Intermediate Hamiltonians for a rounded exponential well in two dimensions

In the continuum in two dimensions, H = −∇² + V(r) (ħ = 1, mass ½), with V(r) = −4(1 + r)e^(−r). Bound the lowest level E with m = 0 and with |m| = 1, by splitting off a solvable Coulomb Hamiltonian H₀ and projecting the rest on N functions. Errors, in brackets, are relative to the binding energy.

Bounds are rounded outwards (lower ones down, upper ones up), and the Sturmians' κ and Z in the safe direction. Errors come from the printed numbers.

Write H = H₀ + W with W > 0. By Cauchy–Schwarz, W ≥ Σ|i⟩(B⁻¹)ᵢⱼ⟨j| for any N functions, where Bᵢⱼ = ⟨i|1/W|j⟩. Bazley takes H₀'s lowest eigenstates, so the levels are bounded below by those of an N×N matrix, but capped at the first level of H₀ that is left out. Ritz's upper bound uses ⟨i|W|j⟩ in place of B⁻¹. Integrals and eigenvalues are enclosed in interval arithmetic, and errors are measured from the middle of a validated node count's interval. The tables give that matrix's lowest eigenvalue, the cap, and the resulting bounds.

For m = 0, −2.17805206 < E < −2.17805205, and the next level is between −0.3097 and −0.3096. The base potential −3.6/r leaves W = 3.6/r − 4(1 + r)e^(−r). H₀'s levels begin −12.96, −1.44 and −0.5184, and its first two reduced radial functions are √r e^(−18r/5) and (1 − 12r/5)√r e^(−6r/5). In the first, ⟨1/W⟩ ≈ 0.1567818, whose inverse 6.37829 replaces ⟨W⟩ = 38051208/1723025 ≈ 22.0840. For N = 2, with normalized functions, B ≈ [[0.1567818, −0.1961744], [−0.1961744, 3.993418]] and B⁻¹ ≈ [[6.79602, 0.333851], [0.333851, 0.266812]].
N | matrix's lowest | cap | lower | Ritz | lower, next level
1 | −6.582 | −1.44 | −6.59 (203%) | 9.2 (522%) | −1.44 (365%)
2 | −6.186 | −0.5184 | −6.19 (184%) | −1.63 (25%) | −1.151 (272%)
3 | −6.121 | −324/1225 | −6.13 (181%) | −1.67 (23%) | −1.150 (271%)
4 | −6.099 | −0.16 | −6.10 (180%) | −1.68 (23%) | −1.150 (271%)
6 | −6.084 | −324/4225 | −6.09 (180%) | −1.69 (22%) | −1.150 (271%)

Bound Coulomb states are not complete, but the Sturmians Sₙ, which are √r e^(−κr) times Laguerre polynomials orthonormal in the weight 1/r, are. With a base −Z/r, they make H₀ + κ² diagonal, with entries 2κ(n + 0.5) − Z for n = 0, 1, …. Projecting W on Sₙ/r then proves E ≥ −κ² if that diagonal plus B⁻¹ is positive, and no omitted entry is negative. Any Z ≥ 3.4 keeps W positive, and Z is taken about as large as the omitted entries allow. The Ritz column uses its own κ, at which −κ² is its result. For N = 1, κ = 1.4841 and Z = 4.44 give the entries −2.9559 and 0.0123, and B⁻¹ ≈ 2.955979 lifts the first to 0.000079. For N = 2, κ = 1.4775 and Z = 7.3 give the entries −5.8225, −2.8675 and 0.0875. Then B ≈ [[0.1663459, −0.02747929], [−0.02747929, 0.2088284]], and the sum [[0.322650, 0.808627], [0.808627, 2.02753]] has determinant 0.00030.
N | κ | Z | lower | Sturmian Ritz | time
1 | 1.4841 | 4.44 | −2.203 (1.1%) | −1.58 (27%) | 70 ms
2 | 1.4775 | 7.3 | −2.1831 (0.23%) | −2.1706 (0.34%) | 0.2 s
3 | 1.47598 | 10.3 | −2.17852 (0.021%) | −2.1709 (0.33%) | 0.3 s
4 | 1.475833 | 13.2 | −2.178084 (0.0015%) | −2.1769 (0.053%) | 0.4 s
6 | 1.475824 | 19 | −2.1780565 (0.00020%) | −2.178026 (0.0012%) | 0.7 s
From below, one Sturmian beats the best result with six bound states.

For |m| = 1, −0.9005087 < E < −0.9005086. With the base −3.6/r, H₀'s levels begin −1.44, −0.5184 and −324/1225, and its first two reduced radial functions are r^(3/2) e^(−6r/5) and (1 − 12r/25)r^(3/2) e^(−18r/25). In the first, ⟨1/W⟩ ≈ 3.54685, whose inverse 0.281940 replaces ⟨W⟩ = 25506504/35496425 ≈ 0.718565. For N = 2, with normalized functions, B ≈ [[3.546849, 0.1141391], [0.1141391, 2.017484]] and B⁻¹ ≈ [[0.282455, −0.0159799], [−0.0159799, 0.496571]].
N | matrix's lowest | cap | lower | Ritz
1 | −1.1581 | −0.5184 | −1.159 (29%) | −0.721 (20%)
2 | −1.1578 | −324/1225 | −1.158 (29%) | −0.753 (16%)
3 | −1.1578 | −0.16 | −1.158 (29%) | −0.762 (15%)
4 | −1.1578 | −324/3025 | −1.158 (29%) | −0.766 (15%)
6 | −1.1577 | −0.0576 | −1.158 (29%) | −0.769 (15%)

The deeper base −14/r, tuned for N = 6, has the levels −196/9, −7.84 and −4. In its lowest state, ⟨1/W⟩ ≈ 0.0353379, whose inverse 28.2982 replaces ⟨W⟩ ≈ 39.8628. For N = 2, with normalized functions, B ≈ [[0.03533792, −0.01498211], [−0.01498211, 0.1183748]] and B⁻¹ ≈ [[29.9028, 3.78465], [3.78465, 8.92675]].
N | matrix's lowest | cap | lower | Ritz
1 | 6.520 | −7.84 | −7.84 (771%) | 18.1 (2110%)
2 | −0.5621 | −4 | −4.00 (344%) | −0.245 (73%)
3 | −0.90342 | −196/81 | −2.42 (169%) | −0.8957 (0.53%)
4 | −0.90394 | −196/121 | −1.620 (80%) | −0.8962 (0.48%)
6 | −0.90401 | −196/225 | −0.9041 (0.40%) | −0.8969 (0.40%)
The cap sets the lower bound on E at N = 1, 2, 3 and 4.

With Sturmians, the entries are 2κ(n + 1.5) − Z. For N = 1, κ = 0.975 and Z = 4.8 give the entries −1.875 and 0.075, and B⁻¹ ≈ 1.87759 lifts the first to 0.0026. For N = 2, κ = 0.9532 and Z = 6.6 give the entries −3.7404, −1.834 and 0.0724. Then B ≈ [[0.26734815, −0.00074154869], [−0.00074154869, 0.21960103]], and the sum [[0.0000761, 0.0126], [0.0126, 2.72]] has determinant 0.000048.
N | κ | Z | lower | Sturmian Ritz | time
1 | 0.975 | 4.8 | −0.951 (5.6%) | −0.850 (5.6%) | 80 ms
2 | 0.9532 | 6.6 | −0.9086 (0.90%) | −0.850 (5.6%) | 0.2 s
3 | 0.94944 | 8.5 | −0.90144 (0.10%) | −0.884 (1.8%) | 0.3 s
4 | 0.94909 | 10.4 | −0.90078 (0.030%) | −0.8986 (0.21%) | 0.4 s
6 | 0.948981 | 14 | −0.900565 (0.0063%) | −0.90010 (0.045%) | 0.7 s
From below, three Sturmians beat the best result with six bound states.